Weighted cluster bounds for the ionic Hubbard model on the two-leg ladder with flux π at n = 9/8

Spin-½ electrons move on an infinite one-dimensional lattice with sites A, B, C and D in each cell. Each cell's bonds, with the far end's cell offset in brackets, are of two types:
  α: A–C, C–A(1), with t = 1; B–D, D–B(1), with t = −1
  β (rungs): A–B, C–D, with t = 0.5
Each site has three bonds.

  H = −Σ_bonds t T_ij + Σ_sites [U d_i + ε n_i],

with T_ij = Σ_σ (c†_iσ c_jσ + h.c.), n_i = n_i↑ + n_i↓ and d_i = n_i↑ n_i↓. Here U = 1; ε = −1 on A and D; ε = 1 on B and C. There are n = 9/8 electrons per site, or 9/2 per cell, and e is the ground-state energy per site. How well do clusters of 2 to 7 sites, and stars, bound e from below?

Bounds are rounded outwards (lower ones down, upper ones up), and levels are rounded down unless marked “about”. Unless stated otherwise, gaps and percentages come from the printed numbers.

Single bonds. Sharing each site's terms equally among its bonds writes H − μ Σ n_i, with μ = 2.2, as a sum of two-site operators h.
  α, 4 per cell (1 = A, 2 = C): h = −T_12 + (1/3)(d_1 + d_2) − (16/15) n_1 − 0.4 n_2. Its covalent and two ionic singlets form [[−22/15, −√2, −√2], [−√2, −1.8, 0], [−√2, 0, −7/15]]. With N = 0 to 4 electrons the lowest levels are 0, −11/15 − (1/3)√10 ≥ −1.7875, −3.3993, −28/15 − (1/3)√10 ≥ −2.9208 and −34/15.
  β, 2 per cell (1 = A, 2 = B): h = −0.5 T_12 + (1/3)(d_1 + d_2) − (16/15) n_1 − 0.4 n_2. Its covalent and two ionic singlets form [[−22/15, −0.5√2, −0.5√2], [−0.5√2, −1.8, 0], [−0.5√2, 0, −7/15]]. The levels are 0, −11/15 − (1/6)√13 ≥ −1.3343, −37/15, −28/15 − (1/6)√13 ≥ −2.4676 and −34/15.
A cell has ⟨Σ n_i⟩ = 4.5, so e ≥ [4 × (−3.3993) + 2 × (−2.4676) + 2.2 × 4.5]/4 = −2.1581.

Stars. Give each site its own terms, with μ = 0.8, and half of each of its bonds. Its neighbours then enter through a single orbital 2, with hopping ½√(Σt²).
  A and D: Σt² = 2 × 1² + 0.5², so h = −0.75 T_12 + d_1 − 1.8 n_1, with lowest levels 0, −0.9 − 0.15√61 ≥ −2.0716, −3.4499, −3.05 and −2.6 for N = 0 to 4.
  B and C: Σt² = 2 × 1² + 0.5², so h = −0.75 T_12 + d_1 + 0.2 n_1, with lowest levels 0, 0.1 − 0.05√229 ≥ −0.6567, −1.1848, 0.8 − 0.15√41 ≥ −0.1605 and 1.4 for N = 0 to 4.
So e ≥ [2 × (−3.4499) + 2 × (−1.1848) + 0.8 × 4.5]/4 ≥ −1.4174.

Upper bounds come from trial states. Uncorrelated sites, filled at random so as to minimize just the on-site terms, have energy −0.375. A Hartree–Fock state with no appreciable local spins and about equal densities on equivalent sites gives e ≤ −1.2439. Matrix-product states of bond dimension 16, 40 and 100 give e ≤ −1.2185, −1.2404 and −1.2473. A gap is the distance from a lower bound to −1.2473, relative to the energy −0.375 + 1.2473 = 0.8723 gained over the uncorrelated sites.

Anderson's clusters. Averaging a ground state over the lattice's symmetries keeps its energy and gives equivalent terms equal means. The equivalent sites are A ~ D and B ~ C. Symmetries may change signs of c, so within a type a hopping on a bond of opposite t counts with a minus sign. So if a cluster operator h has the same total coefficient, for each type of term, as one cell of H − μ Σ n_i, then 4e − 4.5μ = ⟨h⟩, which is at least the lowest level λ of h over all sectors of particle number and Sᶻ. Each bound has its own best μ, and a cluster's means refer to a mixture of the lowest states of h with the right density. The table gives the lower bound on e when each total is shared equally, and when the shares are optimized. Sites are named by position, so B1 is site B of cell 1.
row | sites | shape | bonds | largest sector | equal weights | optimized | gap | seconds
(a) | A0 B0 C0 | path | 1α 1β | 9 | −1.8746 | −1.7705 | 60% | <0.1
(b) | A0 B0 C0 D0 | 4-ring | 2α 2β | 36 | −1.6698 | −1.6698 | 48% | <0.1
(c) | A0 C0 D0 A1 | star | 2α 1β | 36 | −1.5252 | −1.5216 | 31% | 0.1
(d) | A0 B0 C0 D0 A1 | 4-ring, one dangling site | 3α 2β | 100 | −1.6654 | −1.5199 | 31% | 0.3
(e) | A0 B0 C0 D0 A1 B1 | two 4-rings | 4α 3β | 400 | −1.4833 | −1.3601 | 13% | 0.5
(f) | A0 B0 C0 D0 A1 B1 C1 | two 4-rings, one dangling site | 5α 3β | 1225 | −1.4014 | −1.3364 | 10% | 2
With equal weights (d) loses to some smaller cluster. Optimized, (e) with 6 sites beats every equal-weight row. At equal size, optimized (c) beats (b) despite having fewer bonds.

Number the sites as listed, from 1. Row (a) has bonds α 13, β 12. Its optimized weights, at μ = 2.13, round to
  h = −4 T_13 − T_12 + 2 d_1 − 0.13 d_2 + 2.13 d_3 − 6.26 n_1 + 0.27 n_2 − 2.53 n_3.
With 0, 1, 2, … electrons the lowest levels are about 0.00, −8.89, −16.667, −16.667, −16.667, −15.29, −13.04. The proved minimum gives e ≥ [−16.6675 + 2.13 × 4.5]/4 ≥ −1.7707. A separate certificate, not shown, has less rounded coefficients, and its own minimum over all particle numbers gives −1.7705.

Row (d) has bonds α 13 24 35, β 12 34. Its optimized weights, at μ = 0.06, round to
  h = −2.06 T_13 + 0.08 T_24 − 1.86 T_35 − 0.07 T_12 − 0.93 T_34 + 1.04 d_1 + 0.1 d_4 + 0.86 d_5 + 0.01 d_2 + 1.99 d_3 − 1.27 n_1 − 0.27 n_4 − 0.58 n_5 − 0.05 n_2 + 1.93 n_3.
The levels are about 0.00, −2.79, −5.20, −5.77, −6.10, −6.341, −6.350, −6.350, −6.341, −1.96, 3.52. The proved minimum gives e ≥ [−6.3503 + 0.06 × 4.5]/4 ≥ −1.5201. A separate certificate with less rounded coefficients gives −1.5199.

Row (e) has bonds α 13 24 35 46, β 12 34 56. Its optimized weights, at μ = 1.31, round to
  h = −0.06(T_13 + T_35)/2 + 3.94(T_24 + T_46)/2 − 0.09(T_12 + T_56)/2 − 0.91 T_34 − 0.16(d_1 + d_5)/2 + 2.16 d_4 + 1.73(d_2 + d_6)/2 + 0.27 d_3 + 0.08(n_1 + n_5)/2 − 4.7 n_4 − 0.53(n_2 + n_6)/2 − 0.09 n_3.
The levels are about 0.00, −6.15, −11.04, −11.22, −11.330, −11.336, −11.337, −11.335, −11.321, −11.14, −10.83, −8.81, −6.48. The proved minimum gives e ≥ [−11.3375 + 1.31 × 4.5]/4 ≥ −1.3607. A separate certificate with less rounded coefficients gives −1.3601.

Row (f) has bonds α 13 24 35 46 57, β 12 34 56. In its certificate, at μ = 1.46, h is the sum over rows of the coefficient times the average of the operators.
operators | equal share | mean at equal shares (uncertified) | optimized coefficient, rounded
T_ij on α bonds, total −4:
  T_13 | 1/5 | 1.35 | −0.26
  −T_24 | 1/5 | 1.21 | −0.43
  T_35 | 1/5 | 0.97 | −1.57
  −T_46 | 1/5 | 1.23 | −0.43
  T_57 | 1/5 | 1.31 | −1.31
T_ij on β bonds, total −1:
  T_12 | 1/3 | 0.74 | −0.02
  T_34 | 1/3 | 0.50 | −0.32
  T_56 | 1/3 | 0.57 | −0.66
d_i on A and D, total 2:
  d_1 | 1/3 | 0.61 | −0.02
  d_4 | 1/3 | 0.50 | 0.5
  d_5 | 1/3 | 0.52 | 1.52
d_i on B and C, total 2:
  d_2 | 1/4 | 0.11 | 0.07
  d_3 | 1/4 | 0.09 | 1.43
  d_6 | 1/4 | 0.15 | 0.24
  d_7 | 1/4 | 0.10 | 0.26
n_i on A and D, total −4.92:
  n_1 | 1/3 | 1.58 | −0.19
  n_4 | 1/3 | 1.43 | −1.15
  n_5 | 1/3 | 1.46 | −3.58
n_i on B and C, total −0.92:
  n_2 | 1/4 | 0.78 | −0.06
  n_3 | 1/4 | 0.64 | −0.66
  n_6 | 1/4 | 0.88 | −0.08
  n_7 | 1/4 | 0.74 | −0.12
The levels are about 0.00, −4.67, −8.45, −9.95, −11.15, −11.53, −11.86, −11.915, −11.917, −11.897, −11.78, −11.35, −10.85, −9.47, −7.68. The proved minimum gives e ≥ [−11.9167 + 1.46 × 4.5]/4 ≥ −1.3367. A separate certificate with less rounded coefficients gives −1.3364. Equal weights let ⟨T_13⟩ exceed ⟨T_35⟩ by 0.38, and the optimum brings both to about 1.15.

Reweighting (f) gains 0.0650, or 42% of its gap at equal weights. By the unrounded bounds of separate runs, reweighting only T_ij gives 22% of that gain, only n_i gives 13% and only d_i gives 8%. Reweighting all but T_ij gives 15%, all but n_i gives 70% and all but d_i gives 88%.

The gap 0.0891 of (f) splits among the terms of H by the difference of their uncertified means (each T as on the first bond of its type):
term | coefficient per site | mean in the bound | in the best trial state | part of the gap
T_ij on α bonds | −1 | 1.1463 | 1.0267 | 0.120
T_ij on β bonds | −0.25 | 0.5880 | 0.5415 | 0.012
d_i on A and D | 0.5 | 0.5410 | 0.5894 | 0.024
d_i on B and C | 0.5 | 0.0993 | 0.0892 | −0.005
n_i on A and D | −0.5 | 1.4882 | 1.5495 | −0.031
n_i on B and C | 0.5 | 0.7618 | 0.7005 | −0.031

Result: −1.3364 ≤ e ≤ −1.2473, a gap of 10%. The lower bound comes from the separate certificate for row (f).